Kambe's coupling scheme for a Heisenberg magnet on a graph of five sites and eight bonds

Site i has spin sᵢ and spin vector Sᵢ (ħ = 1). Find the lowest eigenvalue E₀, and the fields h at which the magnetization jumps when −hΣᵢ Sᵢᶻ is added, for
  (a) H = 3S₁·S₂ + 2S₁·S₄ + 2S₁·S₅ + 2S₂·S₄ + 2S₂·S₅ + 2S₃·S₄ + 2S₃·S₅ − S₄·S₅, with all spins 1/2
  (b) H = S₁·S₂ + 2S₁·S₄ + 2S₁·S₅ + 2S₂·S₄ + 2S₂·S₅ + 2S₃·S₄ + 2S₃·S₅ − S₄·S₅, with all spins 1/2
  (c) H = S₁·S₂ + 2S₁·S₄ + 2S₁·S₅ + 2S₂·S₄ + 2S₂·S₅ + 2S₃·S₄ + 2S₃·S₅ + 4S₄·S₅, with all spins 1/2
  (d) H = S₁·S₂ + 3S₁·S₄ + 3S₁·S₅ + 3S₂·S₄ + 3S₂·S₅ + 3S₃·S₄ + 3S₃·S₅ − S₄·S₅, with all spins 1

(a) Let A = S₁ + S₂, B = A + S₃, C = S₄ + S₅, S = B + C. Then
  H = 3S₁·S₂ − S₄·S₅ + 2B·C = (3/2)A² − B² − (3/2)C² + S² − 3/2.
These squares commute, a group of spin p has the square p(p + 1), and only the triangle rule ties their spins. For each spin of each group, keep the least sum of the terms within it, with the spins of its two parts that reach it:
  For A, spin 0 gives 0; 1 gives 3
  For B, spin 1/2 from (0, 1/2) gives −3/4; 3/2 from (1, 1/2) gives 3 − 15/4 = −3/4
  For C, spin 0 gives 0; 1 gives −3
  For S, spin 1/2 from (1/2, 1) gives −3/4 − 3 + 3/4 = −3; 3/2 from (1/2, 1) gives −3/4 − 3 + 15/4 = 0; 5/2 from (3/2, 1) gives −3/4 − 3 + 35/4 = 5

So E₀ = −3 − 3/2 = −9/2, at total spin 1/2. Minimizing each square separately would give −15/2, 67% too low. The slopes of the lower convex hull of the last line are the fields: the magnetization jumps to 3/2 at h = 3 and to 5/2 at h = 5.

(b) With the same groups,
  H = S₁·S₂ − S₄·S₅ + 2B·C = (1/2)A² − B² − (3/2)C² + S².
The least partial sums are
  For A, spin 0 gives 0; 1 gives 1
  For B, spin 1/2 from (0, 1/2) gives −3/4; 3/2 from (1, 1/2) gives 1 − 15/4 = −11/4
  For C, spin 0 gives 0; 1 gives −3
  For S, spin 1/2 from (3/2, 1) gives −11/4 − 3 + 3/4 = −5; 3/2 from (3/2, 1) gives −11/4 − 3 + 15/4 = −2; 5/2 from (3/2, 1) gives −11/4 − 3 + 35/4 = 3

So E₀ = −5, at total spin 1/2. Minimizing each square separately would give −6, 20% too low. The magnetization jumps to 3/2 at h = 3 and to 5/2 at h = 5.

(c) With the same groups,
  H = S₁·S₂ + 4S₄·S₅ + 2B·C = (1/2)A² − B² + C² + S² − 15/4.
The least partial sums are
  For A, spin 0 gives 0; 1 gives 1
  For B, spin 1/2 from (0, 1/2) gives −3/4; 3/2 from (1, 1/2) gives 1 − 15/4 = −11/4
  For C, spin 0 gives 0; 1 gives 2
  For S, spin 1/2 from (1/2, 0) gives −3/4 + 3/4 = 0; 3/2 from (3/2, 0) gives −11/4 + 15/4 = 1; 5/2 from (3/2, 1) gives −11/4 + 2 + 35/4 = 8

So E₀ = −15/4, at total spin 1/2. Minimizing each square separately would give −27/4, 80% too low. The magnetization jumps to 3/2 at h = 1 and to 5/2 at h = 7.

(d) With the same groups,
  H = S₁·S₂ − S₄·S₅ + 3B·C = (1/2)A² − (3/2)B² − 2C² + (3/2)S².
The least partial sums are
  For A, spin 0 gives 0; 1 gives 1; 2 gives 3
  For B, spin 0 from (1, 1) gives 1; 1 from (0, 1) gives −3; 2 from (1, 1) gives 1 − 9 = −8; 3 from (2, 1) gives 3 − 18 = −15
  For C, spin 0 gives 0; 1 gives −4; 2 gives −12
  For S, spin 0 from (2, 2) gives −8 − 12 = −20; 1 from (3, 2) gives −15 − 12 + 3 = −24; 2 from (3, 2) gives −15 − 12 + 9 = −18; 3 from (3, 2) gives −15 − 12 + 18 = −9; 4 from (3, 2) gives −15 − 12 + 30 = 3; 5 from (3, 2) gives −15 − 12 + 45 = 18

So E₀ = −24, at total spin 1. Minimizing each square separately would give −30, 25% too low. The magnetization jumps to 2 at h = 6, to 3 at h = 9, to 4 at h = 12 and to 5 at h = 15.